The monomer–dimer gas on the edge-decorated cubic lattice with two types of bond

The infinite edge-decorated cubic lattice has sites A, B, C and D in each cell (r₁,r₂,r₃). With a bare letter meaning cell 0, the bonds of type 1 are the translates of A–C, A–C(0,0,−1), B–C, B–C(−1,0,0) and C–D; those of type 2 are the translates of C–D(0,−1,0). Dimers cover bonds, no two sharing a site, with activity 3z on type 1 and z on type 2, where z = 1/2. Bound the pressure p = lim (ln Z)/N per site.

Bounds are rounded outwards (lower ones down, upper ones up), and the gaps between them come from the printed numbers.

By Heilmann–Lieb the matching polynomial's roots are real, with squares x ≤ 4×15 = 60, as a path continues along bonds of total weight at most 15. So p is the mean of g(x) = ½ ln(1 + (1/2)x), whose derivatives alternate in sign. By Godsil, ⟨xᵏ⟩ counts closed walks of length 2k on the tree of self-avoiding paths, each outward step weighted by its activity over z.

From A or B, the paths of 1, 2, … steps weigh 6, 78, 198, 2610, 6750, and the closed walks of 2, 4, … steps 6, 6² + 2×3×13 = 114, 6³ + 2×6×78 + 2×3×13² + 198 = 2364, then 51846 and 1180716.
From C, the paths of 1, 2, … steps weigh 16, 42, 552, 1422, 18720, and the closed walks of 2, 4, … steps 16, 16² + 4×3×3 + 3×1 + 3 = 298, 16³ + 2×16×42 + 4×3×3² + 3×1² + 3² + 552 = 6112, then 133234 and 3023776.
From D, the paths of 1, 2, … steps weigh 4, 54, 156, 2034, 5220, and the closed walks of 2, 4, … steps 4, 4² + 3×13 + 15 = 70, 4³ + 2×4×54 + 3×13² + 15² + 156 = 1384, then 29542 and 662344.
With three rings of 8 bonds per cell, of total weight 8019, the mean first departs from that on the tree of all non-reversing paths at k = 8: 20374970153 − 16×8019/4 = 20374938077.

For k = 0, 1, …, the moments mₖ = ⟨xᵏ⟩ begin 1, 8, 149, 3056, 66617, 1511888, 35294666, 841263200. The means of (60 − x)xᵏ begin 52, 331, 5884, 116743, 2485132, 55418614.

A Gauss, Radau or Lobatto rule replaces the spectrum by a few weighted nodes with the same moments up to order K, fixing none, one or both ends of x's range as nodes. The others are the roots of a polynomial that is orthogonal under the weight which vanishes at those ends. The rule integrates a Hermite interpolant of g, whose remainder has one sign, so rules with a node at 0 give lower bounds and the others upper bounds.
K = 1: Lobatto gives (13/15) g(0) + (2/15) g(60), so p ≥ 0.228.
   Gauss gives g(8), so p ≤ 0.805.
K = 2: Radau gives (85/149) g(0) + (64/149) g(149/8), so p ≥ 0.501.
   Radau gives 0.969523 g(331/52) + (85/2789) g(60) ≈ 0.693672 + 0.052329, so p ≤ 0.747.
K = 3: Lobatto gives 0.5563 g(0) + 0.4410 g(5884/331) + 0.002680 g(60) ≈ 0 + 0.5052 + 0.0046, so p ≥ 0.509.
   Gauss, from the roots of 85x² − 1864x + 2247, gives 0.6531 g(1.280) + 0.3469 g(20.65) ≈ 0.162 + 0.421, so p ≤ 0.583.
K = 4: Radau, from the roots of 749x² − 25864x + 195599, gives 0.5127 g(0) + 0.2776 g(11.19) + 0.2097 g(23.34) ≈ 0 + 0.262 + 0.266, so p ≥ 0.528.
   Radau, from the roots of 65469x² − 1374344x + 1340159, gives 0.6332 g(1.025) + 0.3662 g(19.97) + 0.0006488 g(60) ≈ 0.131 + 0.439 + 0.001, so p ≤ 0.571.
K = 5: Lobatto, from the roots of x² − 33.7430x + 247.132, gives 0.5102 g(0) + 0.266478 g(10.7465) + 0.223224 g(22.9965) + 4.894×10⁻⁵ g(60) ≈ 0 + 0.24677 + 0.28189 + 0.00008, so p ≥ 0.5287.
   Gauss, from the roots of 12536x³ − 466801x² + 4017488x − 896571, gives 0.54332 g(0.22924) + 0.28047 g(12.990) + 0.17621 g(24.017) ≈ 0.0295 + 0.2825 + 0.2260, so p ≤ 0.5380.

Gaps are relative to the last row's midpoint, p ≈ 0.531, and K = 9 is skipped.
K | p ≥ | p ≤ | gap/p
6 | 0.5304 | 0.5363 | 1.1%
7 | 0.5305 | 0.5317 | 0.23%
8 | 0.53070 | 0.53141 | 0.13%
10 | 0.530734 | 0.530817 | 0.016%
These rules and 10 exact moments took 0.4 s. The Mayer series begins 2 − 149/16 + 191/3 − 66617/128 ≈ −464.1, with growing terms. At K = 8, knowing only x ≤ 120 gives p ≤ 0.53152, and having no ceiling p ≤ 0.53162, which multiply the gap by 1.2 and 1.3.

The covered share of the sites is ρ = ⟨zx/(1 + zx)⟩. Its derivatives in x alternate too, and the rules without the top node are Padé approximants. These are the first few.
ρ ≤ 8z/(1 + 8z) = 0.8000
ρ ≥ 64z/(8 + 149z) ≥ 0.3878
ρ ≤ (680z + 2247z²)/(85 + 1864z + 2247z²) ≤ 0.5712
ρ ≥ (5992z + 95311z²)/(749 + 25864z + 195599z²) ≥ 0.4286
ρ ≤ (100288z + 1866544z² + 896571z³)/(12536 + 466801z + 4017488z² + 896571z³) ≤ 0.4616
K = 10 gives 0.43485 ≤ ρ ≤ 0.43528. The Bethe approximation, which ignores rings, gives p ≈ 0.530738, and that is not excluded by the bounds.